Is there a gap in a four-state chain with the moves 01 ↔ 12 and 03 ↔ 21?

Each site of an infinite chain has the states |0⟩, |1⟩, |2⟩, |3⟩, and H = Σhᵢ, where hᵢ acts on 2 consecutive sites as P₁ + P₂ + P₃, with orthogonal projectors on
P₁: 2|01⟩ − |12⟩
P₂: 3|03⟩ − |21⟩
P₃: |20⟩
Bound Δ, the infimum of the positive spectrum over all finite defects and domain walls between zero-energy states.

All bounds are rounded outwards (lower ones down, upper ones up). The percentage width comes from the printed bounds.

The moves conserve the count N(1) + N(3). Up to period 3, the repeating patterns on which no term acts are 0, 1, 2, 3, 13, 23, 023, 113, 133, 223 and 233.

Upper bounds. H maps a finite defect in such patterns only to other shapes and positions of it, and any positive level among these is at least Δ (z is the Bloch phase per step, tried at ±1). A search of hundreds of defects for low levels gave these examples:
- …000 1 222… only hops, in steps of 1. On it 5H = 5 − 2z − 2z⁻¹. At z = 1 this is 1/5.
- …222 111… and …222 03 111… form a closed class, which stays in place. On it 10H = [[1,−3], [−3,19]]. Here the lowest level is (10 − 3√10)/10 ≤ 0.05132.
- …111 00 111…, …111 012 111…, …111 22 111…, …111 203 111… and …111 0103 111… form a closed class, which stays in place. On it 10H = [[8,−4,0,0,0], [−4,11,−4,0,−3], [0,−4,3,−3,0], [0,0,−3,21,−4], [0,−3,0,−4,17]]. Here the lowest level is at most 0.0407159.

On 3 sites, h₁+h₂ splits the strings on which it acts into connected classes:
001 012 122: [[4,−2,0], [−2,5,−2], [0,−2,1]]/5, eigenvalues 0, 3/5, 7/5
003 021 (and 7 more with this spectrum): [[9,−3], [−3,1]]/10, eigenvalues 0, 1
010 120: [[4,−2], [−2,6]]/5, characteristic polynomial 5x² − 10x + 4, eigenvalues (5 − √5)/5, (5 + √5)/5
011 103 121: [[8,0,−4], [0,9,−3], [−4,−3,3]]/10, characteristic polynomial x(50x² − 100x + 49), eigenvalues 0, (10 − √2)/10, (10 + √2)/10
020 (and 4 more with this spectrum): 1
032 201 212: [[9,0,−3], [0,18,−4], [−3,−4,3]]/10, characteristic polynomial (x − 1)(50x² − 100x + 9), eigenvalues (10 − √82)/10, 1, (10 + √82)/10
203 221: [[19,−3], [−3,1]]/10, characteristic polynomial 10x² − 20x + 1, eigenvalues (10 − 3√10)/10, (10 + 3√10)/10

Lower bounds. Let εₘ be the least nonzero level of m consecutive terms with open ends. Terms more than 1 apart commute, so their products are ≥ 0, and ‖h‖ ≤ 1. Squaring the block and adding its translates, as Knabe did, then gives Δ ≥ (mεₘ − 1)/(m − 1), which no length below makes positive. More flexibly, a semidefinite program makes Σᵢⱼhᵢhⱼ/(m − |i − j|) − γΣhᵢ/m + Y⊗1 − 1⊗Y ≥ 0 on the block, where Y acts on the excited states of m − 1 terms, within each class of strings that they connect. Over all translates Y cancels and only distant products are missing, so H² ≥ γH and Δ ≥ γ.
m | largest matrix | εₘ ≥ | in the class of | unknowns in Y | γ | seconds
2 | 3 | 0.0513 | 203 | 3 | fails (≈ −0.37) | 0.03
3 | 5 | 0.0407 | 0011 | 31 | fails (≈ −0.0025) | 0.07
4 | 8 | 0.0407 | 00110 | 212 | 0.0407158 | 1
5 | 13 | 0.0407 | 001100 | – | not run | 0.3

What mattered at m = 4. Each version of that inequality is limited by a worst block state (uncertified), whose products at distance 0, 1, … add up to about the best γ, in units of its energy. With Y = 0 it has 18, 34, 32, 16% of its energy on successive terms (averaged over degenerate states), whereas Y forces equal shares.
version | % of its energy in the leading parts of h | products by distance | γ
Y = 0 | P₂: 50, P₃: 50 | 1.000, −1.265, ≈0, ≈0 | none
no products beyond distance 1 | P₁: 56, P₃: 43, P₂: 1 | 1.000, −1.068 | none
full | P₃: 52, P₂: 44, P₁: 4 | 1.0000, −1.0061, 0.0468, ≈0 | 0.0407158

So 0.0407158 ≤ Δ ≤ 0.0407159, a width of under 0.001% of the upper bound.